Quenched free energy of a disordered Ising ladder

Ising spins ± sit on an infinite two-leg ladder. A step adds a rung, with weight u if its spins are equal or v if not, times x and y for equal spins along the first and second leg. Steps are independently of type A with (u, v) = (1, 3) or B with (u, v) = (3, 1), equally likely, and x = 2 and y = 4 throughout. Bound γ = lim ⟨ln Z⟩/N = −βf per step.

Bounds are rounded outwards (lower ones down, upper ones up), as are the least and greatest ratios below. Gaps come from the printed numbers.

The state is the last rung, parallel or opposite. From the old state (row) to the new (column), the transfer matrices are A = [9 18; 6 27] and B = [27 6; 18 9].

By Jensen, averaging Z itself bounds γ from above: (1/2)A + (1/2)B = [18 12; 12 18] has the characteristic polynomial λ² − 36λ + 180 and top eigenvalue 30, so γ ≤ 3.4012. Multiplying each type's matrix by some c > 0 only adds ⟨ln c⟩ to γ, but can improve this annealed bound (Morita). Here that gains nothing. Such weights on runs of 2, 3 and 4 steps give 3.399965, 3.3999367 and 3.3999361. From below, ln Z is convex in the entries' logarithms, so each entry may be replaced by its geometric mean: [15.5885 10.3923; 10.3923 15.5885] has eigenvalue 25.9808, and γ ≥ 3.2573.

End the product of matrices with the column e = (1, 1), which doesn't change γ. A step M after the k steps W multiplies Z by a weighted mean of the ratios of WMe's components to We's, whatever came earlier. So the mean logarithms of the least and greatest ratio bound γ.
k = 0: Ae = (27, 33): 27 to 33; Be = (33, 27): 27 to 33. So ln 27 ≤ γ ≤ ln 33, or 3.295 ≤ γ ≤ 3.497.
k = 1: AAe = (837, 1053): 31 to 351/11; ABe = (783, 927): 309/11 to 29; BAe = (927, 783): 309/11 to 29; BBe = (1053, 837): 31 to 351/11. So (1/2) ln 31 + (1/2) ln(309/11) ≤ γ ≤ (1/2) ln(351/11) + (1/2) ln 29, or 3.384 ≤ γ ≤ 3.416.
k = 2: AAAe = (26487, 33453): 981/31 to 413/13; AABe = (23733, 29727): 367/13 to 879/31; ABAe = (22437, 26703): 831/29 to 28.806; ABBe = (24543, 28917): 31.194 to 909/29; BAAe = (28917, 24543): 31.194 to 909/29; BABe = (26703, 22437): 831/29 to 28.806; BBAe = (29727, 23733): 367/13 to 879/31; BBBe = (33453, 26487): 981/31 to 413/13. The unrounded ratios give 3.3976 ≤ γ ≤ 3.4023.
k = 3: AAAAe = (840537, 1062153): 31.733 to 31.751; AAABe = (748683, 945027): 28.249 to 28.267; AABAe = (682587, 855603): 28.761 to 28.783; AABBe = (741393, 928017): 31.217 to 31.239; ABAAe = (702027, 836163): 31.288 to 31.314; ABABe = (644193, 766017): 28.686 to 28.712; ABBAe = (694737, 819153): 28.306 to 28.328; ABBBe = (777843, 915867): 31.672 to 31.694; BAAAe = (915867, 777843): 31.672 to 31.694; BAABe = (819153, 694737): 28.306 to 28.328; BABAe = (766017, 644193): 28.686 to 28.712; BABBe = (836163, 702027): 31.288 to 31.314; BBAAe = (928017, 741393): 31.217 to 31.239; BBABe = (855603, 682587): 28.761 to 28.783; BBBAe = (945027, 748683): 28.249 to 28.267; BBBBe = (1062153, 840537): 31.733 to 31.751. The unrounded ratios give 3.39958 ≤ γ ≤ 3.40029.

Gaps are relative to the plain annealed bound's excess over the last row's midpoint, 0.0013.
k | sequences | γ ≥ | γ ≤ | gap | time
3 | 16 | 3.39958 | 3.40029 | 55% | <0.01 s
4 | 32 | 3.39988 | 3.39999 | 8.5% | <0.01 s
5 | 64 | 3.399928 | 3.399944 | 1.2% | <0.01 s
6 | 128 | 3.3999348 | 3.3999373 | 0.19% | <0.01 s
7 | 256 | 3.39993584 | 3.39993621 | 0.028% | <0.01 s

The periodic chain AB = [567 216; 648 279] grows at 3.3570 per step, below γ. Long pure stretches, with eigenvalues 18 + 3√21 and 18 + 3√21, give 3.4578, above γ.